Two qubits with XX coupling, and one mode with anisotropic coupling

With Pauli matrices X, Y, Z and an untruncated oscillator a, in units of a's quantum,
H = 0.5(Z₁ + Z₂) + 0.5X₁X₂ + a†a + [(0.6X₂ + 0.3iY₂)a† + h.c.].
Bound the ground energy E from below, by sums of squares and by constraints on the ground state's moments.

Bounds are rounded outwards (lower ones down, upper ones up). Gaps and percentages come from the printed numbers.

H is real and commutes with Z₁Z₂(−1)^(a†a). A Ritz state with up to 8 quanta gives E ≤ −1.47690725, which is S ≈ 0.359 below the uncoupled level at −1.118. Dropping the square A†A with A = 0.6X₂ + 0.3iY₂ + a leaves −0.45 + 0.5Z₁ + 0.86Z₂ + 0.5X₁X₂, so E ≥ −1.8990, a gap of 1.2 S.

Any other squares A†A may be dropped too, if what remains acts on the qubits alone. Letting A combine a, a† and qubit operators of the same symmetry gives −1.5344, closing 86% of that gap. Further terms in A, the best pair first, with the runners-up in brackets:
Z₁Z₂a and Z₁Z₂a†: −1.4795, 99% closed (in their place, the pair with Z₂a would reach about −1.4817 and that with Y₁Y₂a −1.4980).

Pruned and rounded, such a certificate is H = R + Σ Qᵢⱼvᵢ†vⱼ, with Q positive semidefinite and given by its lower triangle:
v = (iY₁, X₂, Z₁X₂, iZ₁Y₂, a, a†, Z₁Z₂a, Z₁Z₂a†),
Q = [0.114; 0.079, 0.427; 0.25, 0.25, 0.58; −0.105, 0.041, −0.25, 0.272; −0.033, 0.446, 0.076, −0.005, 0.841; −0.033, 0.028, −0.076, 0.09, 0.018, 0.031; 0.068, 0.084, 0.142, 0, −0.041, 0.001, 0.064; −0.068, −0.011, −0.158, 0.126, −0.001, 0.041, −0.018, 0.064].
Expanding reproduces H's terms with oscillators, here up to adjoints:
X₂a: 0.446 + 0.028 + 0.126 = 0.6
iY₂a: −0.142 − 0.158 = −0.3
a†a: 0.841 + 0.031 + 0.064 + 0.064 = 1
iY₁a: 0.033 − 0.033 = 0
X₁Z₂a: 0.068 − 0.068 = 0
Z₁X₂a: 0.076 − 0.076 = 0
iZ₁Y₂a: −0.084 − 0.011 + 0.005 + 0.09 = 0
a²: 0.018 − 0.018 = 0
Z₁Z₂a²: −0.001 + 0.001 = 0
Z₁Z₂a†a: −2·0.041 + 2·0.041 = 0
What remains is R = −1.488, so E ≥ −1.488. This short version closes 97% of the first gap.

Allowing every A that is linear in the oscillator is the same as minimizing ⟨H⟩ over moments of degree 2 with all ⟨A†A⟩ ≥ 0, and gives −1.47690726. An eigenstate also has ⟨[H, O]⟩ = 0.
A ground state has ⟨O†[H, O]⟩ ≥ 0 as well, since O cannot lower its energy. One case limits the fourth moment:
O = a²: ⟨1.2X₂a†²a + 0.6iY₂a†²a + 2a†²a²⟩ ≤ 0.

With O running over the products whose commutator fits the degree, and ⟨Oᵢ†[H, Oⱼ]⟩ a positive matrix, these constraints leave the bound at −1.47690726, a gap of 2.8e-8 S, both at degree 2 (27 moments, 50 ms) and at degree 4 (65 moments, 0.1 s). The solver's residuals are bounded with the ground state's ‖aᵏψ‖ ≤ 0.9ᵏ, which follows from taking those powers for O. Maximizing ⟨H⟩ under all the constraints gives E ≤ −1.4769072 with no trial state.

With ⟨H⟩ held below the Ritz bound, the squares and commutators of degree 4, with the limits on fourth moments, enclose these moments of the equal mixture of ground states:
moment | optimum with squares of degree 2 (uncertified) | proved
⟨Z₁⟩ | −0.890 | [−0.8898, −0.8897]
⟨Z₂⟩ | −0.649 | [−0.6495, −0.6494]
⟨X₁X₂⟩ | −0.448 | [−0.4479, −0.4478]
⟨X₂a⟩ | −0.414 | [−0.4145, −0.4144]
⟨iY₂a⟩ | 0.268 | [0.2675, 0.2676]
⟨a²⟩ | 0.168 | [0.1683, 0.1684]
⟨a†a⟩ | 0.174 | [0.1744, 0.1745]